Lowest energy at 5/2 flux quanta per cell in a rectangular lattice with plane group pg

A spinless charge in the infinite plane has H = (−i∇ − A)² + V, with

V = 0.2 C₁ + 0.1 C₂ + 0.1 C₃
C₁ = cos x
C₂ = sin x cos y
C₃ = sin 2x sin y

The coordinates are the phases bᵢ·r of the cell's reciprocal basis, so ∇² = ∂x² + 2∂y², with energies in units of ħ²b₁²/2m. Reciprocal vectors G = (h, j) have integer entries, and |G|² = h² + 2j². Lengths are in units of 1/b₁. The field B = curl A is uniform, and B times the cell's area is 2π × 5/2. Bound the bottom E₀ of the spectrum.

Bounds are rounded outwards (lower ones down, upper ones up) unless marked ≈, and the factors exp(−X/2) and √(1 − exp(−X)) below are rounded up. Percentages come from the printed numbers.

The cell's area is 4π²/√2, so B ≈ 0.5626977, and without V the Landau levels are (2n + 1)B. Term by term V ≥ −(0.2×1 + 0.1×1 + 0.1×1) = −0.4, and subdividing the cell proves V ≥ v = −0.275. Hence E₀ ≥ B + v ≥ 0.287. By the diamagnetic inequality, E₀ is also at least its value with no field, which plane waves put above −0.021. To mix the two, let K = (−i∇ − A)² ≥ B and write H = 0.9K + (0.1K + V). The bracket is at least the bottom of −0.1∇² + V, which plane waves put above −0.117. So E₀ ≥ 0.9B − 0.117 ≥ 0.389, better than either.

Let P project on the lowest Landau level. It turns a wave exp(iG·r) into exp(−X/2) times a unitary, with X = |G|²/2B. These are the waves of V and V²:

wave | G² | sum of coefficients' sizes ≤ | X | exp(−X/2) ≤
C₁ | 1 | 1 | 0.889 | 0.642
C₂ | 3 | 1 | 2.67 | 0.264
C₃ | 6 | 1 | 5.33 | 0.070
C₄ = sin x sin y | 3 | 1 | 2.67 | 0.264
C₅ = cos 2x | 4 | 1 | 3.55 | 0.170
C₆ = sin 2x cos y | 6 | 1 | 5.33 | 0.070
C₈ = cos x sin 2y | 9 | 1 | 8.00 | 0.019
C₉ = sin 3x sin y | 11 | 1 | 9.77 | 0.008
C₁₀ = cos 2x cos 2y | 12 | 1 | 10.7 | 0.005
C₁₁ = cos 4x | 16 | 1 | 14.2 | 0.001
C₁₂ = cos 3x sin 2y | 17 | 1 | 15.1 | 0.001
C₁₃ = cos 4x cos 2y | 24 | 1 | 21.3 | 0.001

So ‖PVP‖ ≤ 0.2×0.642 + 0.1×0.264 + 0.1×0.07 = 0.1618. Each wave leaks out of the level with amplitude √(1 − exp(−X)), so the squared coupling to higher levels is at most (0.2×0.768 + 0.1×0.965 + 0.1×0.998)² ≤ 0.1225. It's also at most ‖PV²P‖, and
V² = 0.025 + 0.02 C₄ + 0.0175 C₅ + 0.02 C₆ + 0.005 C₈ + 0.02 C₉ − 0.0025 C₁₀ − 0.0025 C₁₁ − 0.005 C₁₂ + 0.0025 C₁₃
makes that at most 0.025 + 0.02×0.264 + 0.0175×0.17 + 0.02×0.07 + 0.005×0.019 + 0.02×0.008 + 0.0025×0.005 + 0.0025×0.001 + 0.005×0.001 + 0.0025×0.001 ≤ 0.0350. The two blocks of H are at least B − 0.1618 ≥ 0.4008 and 3B + v ≥ 1.4130. The 2×2 matrix with that diagonal and squared coupling 0.035 gives E₀ ≥ 0.367, which is no improvement. From above, the level's Gaussian state damps each wave by exp(−X). Centred at (1, 0)π, where C₁ ≈ −1.00, C₂ ≈ 0 and C₃ ≈ 0, it gives E₀ ≤ 0.481.

The unitaries for (1, 0) and (0, 1) commute up to exp(±2πi × 2/5), so they reduce to 5×5 clock and shift matrices, times phases exp(iθ₁) and exp(iθ₂). Now let P keep N levels. At each θ, Ritz's method gives an upper bound. Any E < (2N + 1)B + v is a lower one if no eigenvalue falls below it on subtracting [PV²P − (PVP)²]/[(2N + 1)B + v − E] (Schur). The best state's energy is stationary in θ, so a grid of half-spacing δ misses it by at most ½Σ|V(G)|(|h| + |j|)²δ² ≈ 0.750δ², an allowance that the lower bounds include.

N | (2N + 1)B + v | E₀ ≥ | E₀ ≤ | width/(B − E₀) | allowance for θ | time
1 | 1.41 | 0.421 | 0.434 | 9.7% | 0.00010 | 0.2 s
2 | 2.54 | 0.4273 | 0.4325 | 3.9% | 0.00010 | 0.3 s
4 | 4.79 | 0.42882 | 0.42975 | 0.70% | 1.1×10⁻⁵ | 1.0 s
8 | 9.29 | 0.429007 | 0.429078 | 0.053% | 1.1×10⁻⁵ | 2.1 s
20 | 22.80 | 0.429013 | 0.429025 | 0.0090% | 1.1×10⁻⁵ | 12 s

So 0.429013 ≤ E₀ ≤ 0.429025, and the lattice lowers the energy by between 0.133672 and 0.133685. The lowest level's upper bound alone finds 96% of the proved 0.133672. At other fields:

flux quanta | B | E₀ | B − E₀
0 | 0 | [−0.021, −0.020] | [0.020, 0.021]
2 | 0.4502 | [0.327, 0.329] | [0.121, 0.124]
5/2 | 0.5626977 | [0.429013, 0.429025] | [0.133672, 0.133685]
6 | 1.3505 | [1.173, 1.175] | [0.175, 0.178]